A copper complex with 20 nuclei, in a field

An electron spin 1/2 has H = 700 Sᶻ + Σ A S·I (model values, MHz) with 1 × ⁶³Cu (I = 3/2, A = 60), 2 × ¹⁴N (I = 1, A = 50), 8 × ³¹P (I = 1/2, A = 40), 8 × ³⁵Cl (I = 3/2, A = 1) and 1 × ³⁵Cl (I = 3/2, A = −8). Bound the lowest energy E at M = Sᶻ + Σ Iᶻ = −17/2, 1/2 and 31/2.

Bounds are rounded outwards (lower ones down, upper ones up), and the pieces' minima and the coefficients in Hψ/ψ are rounded down. Gains and percentages come from the printed bounds.

A star of bonds has no sign problem, so by Perron–Frobenius each group's total spin K is maximal in the lowest state, K = (3/2, 2, 4, 12, 3/2). Give each a piece A S·K + βSᶻ − μm, with m = Sᶻ + Kᶻ. These sum to H − μM if Σβ = 700 + 4μ, and then E ≥ μM + the sum of their minima. Their lower Breit–Rabi levels are −A/4 − μm − ½√(A²(K+½)² + 2Aβm + β²), or AK/2 ± β/2 − μm in the stretched states m = ±(K+½). With μ = 0, β = (257, 232, 207, 4, 0) gives E ≥ −181.801 − 173.939 − 192.490 − 8.378 − 6.000 = −562.608 at every M.

Barta's bound is E ≥ min Hψ/ψ for any ψ > 0, with the off-diagonal elements made negative. View a group as 2K qubits with n up, and take ψ = Π zⁿ. To the diagonal energy, flip-flops add −Σ|A|z(2K − n)/2 with the electron up, and −Σ|A|n/(2z) with it down.

M = −17/2. The basis state Sᶻ = −1/2, Kᶻ = (3/2, 2, 2, −12, −3/2) gives E ≤ −(700 + 60×3/2 + 50×2 + 40×2 − 1×12 + 8×3/2)/2 = −485. With μ = −15 the minima are:
  A = 60, β = 179.3, at m = 1: −15 + 15 − ½√(120² + 21516 + 179.3²) ≥ −130.446
  A = 50, β = 157, at m = 3/2: −12.5 + 22.5 − ½√(125² + 23550 + 157²) ≥ −116.318
  A = 40, β = 330.8, at m = 5/2: −10 + 37.5 − ½√(180² + 66160 + 330.8²) ≥ −200.529
  A = 1, β = −2.6, at m = −23/2: −0.25 − 172.5 − ½√(12.5² + 59.8 + 2.6²) ≥ −180.214
  A = −8, β = −24.5, at m = −1: 2 − 15 − ½√(16² − 392 + 24.5²) ≥ −23.774
So E ≥ −130.446 − 116.318 − 200.529 − 180.214 − 23.774 + 127.5 = −523.781. With z = (2.4, 2.4, 2.1, 0.017, 1), Hψ/ψ is at least:
  electron up, Σn = 12: −629.204 + 102n₁ + 85n₂ + 62n₃ + 0.508n₄, least at (0, 0, 0, 9, 3): −624.632
  electron down, Σn = 13: −175 − 42.5n₁ − 35.417n₂ − 29.524n₃ − 29.912n₄, least at (3, 4, 0, 6, 0): −623.64
So E ≥ −624.632 by Barta. Diagonalizing 1257 states certifies [−502.3072, −502.3071], with ⟨Kᶻ⟩ ≈ (1.34, 1.68, 2.45, −12.00, −1.50).

M = 1/2. The basis state Sᶻ = −1/2, Kᶻ = (3/2, 2, 4, −5, −3/2) gives E ≤ −(700 + 60×3/2 + 50×2 + 40×4 − 1×5 + 8×3/2)/2 = −528.5. With μ = −0.54 the minima are:
  A = 60, β = 247, at m = 1: −15 + 0.54 − ½√(120² + 29640 + 247²) ≥ −176.517
  A = 50, β = 220, at m = 3/2: −12.5 + 0.81 − ½√(125² + 33000 + 220²) ≥ −167.435
  A = 40, β = 193.84, at m = 7/2: −10 + 1.89 − ½√(180² + 54275.2 + 193.84²) ≥ −184.355
  A = 1, β = 39, at m = −9/2: −0.25 − 2.43 − ½√(12.5² − 351 + 39²) ≥ −20.889
  A = −8, β = −2, at m = −1: 2 − 0.54 − ½√(16² − 32 + 2²) ≥ −6.090
So E ≥ −176.517 − 167.435 − 184.355 − 20.889 − 6.090 − 0.27 = −555.556. With z = (2.4, 2.4, 2.4, 2.6, 1), Hψ/ψ is at least:
  electron up, Σn = 21: −708.2 + 102n₁ + 85n₂ + 68n₃ + 1.8n₄, least at (0, 0, 0, 18, 3): −675.8
  electron down, Σn = 22: −175 − 42.5n₁ − 35.417n₂ − 28.334n₃ − 0.693n₄, least at (3, 4, 8, 7, 0): −675.691
So E ≥ −675.8 by Barta. Diagonalizing 1440 states certifies [−536.6383, −536.6382], with ⟨Kᶻ⟩ ≈ (1.50, 2.00, 4.00, −5.00, −1.50).

M = 31/2. The basis state Sᶻ = −1/2, Kᶻ = (3/2, 2, 4, 10, −3/2) gives E ≤ −(700 + 60×3/2 + 50×2 + 40×4 + 1×10 + 8×3/2)/2 = −536. With μ = −0.3 the minima are:
  A = 60, β = 254, at m = 1: −15 + 0.3 − ½√(120² + 30480 + 254²) ≥ −180.076
  A = 50, β = 228, at m = 3/2: −12.5 + 0.45 − ½√(125² + 34200 + 228²) ≥ −171.588
  A = 40, β = 202, at m = 7/2: −10 + 1.05 − ½√(180² + 56560 + 202²) ≥ −189.064
  A = 1, β = 15.8, at m = 19/2: −0.25 + 2.85 − ½√(12.5² + 300.2 + 15.8²) ≥ −10.687
  A = −8, β = −1, at m = −2 (stretched): −6 + 0.5 − 0.6 ≥ −6.100
So E ≥ −180.076 − 171.588 − 189.064 − 10.687 − 6.100 − 4.65 = −562.165. With z = (5.19, 6.42, 8.28, 370, 1), Hψ/ψ is at least:
  electron up, Σn = 36: −6710.9 + 185.7n₁ + 185.5n₂ + 185.6n₃ + 185.5n₄, least at (0, 4, 5, 24, 3): −588.9
  electron down, Σn = 37: −175 − 35.781n₁ − 28.895n₂ − 22.416n₃ − 0.502n₄, least at (3, 4, 8, 22, 0): −588.295
So E ≥ −588.9 by Barta. Diagonalizing 290 states certifies [−543.9984, −543.9983], with ⟨Kᶻ⟩ ≈ (1.50, 2.00, 4.00, 10.00, −1.50).

Each bound's distance from the upper end of E's enclosure, relative to that end's gain below the basis state. The last two bounds optimize a log ψ that is quadratic in the n's:
M | gain | pieces | Barta | quadratic, lower | quadratic, upper
−17/2 | 17.3071 | 124% | 707% | −503.73 (8.2%) | −502.2979 (0.053%)
1/2 | 8.1382 | 232% | 1710% | −540.70 (50%) | −536.6305 (0.095%)
31/2 | 7.9983 | 227% | 561% | −545.17 (15%) | −543.9979 (<0.01%)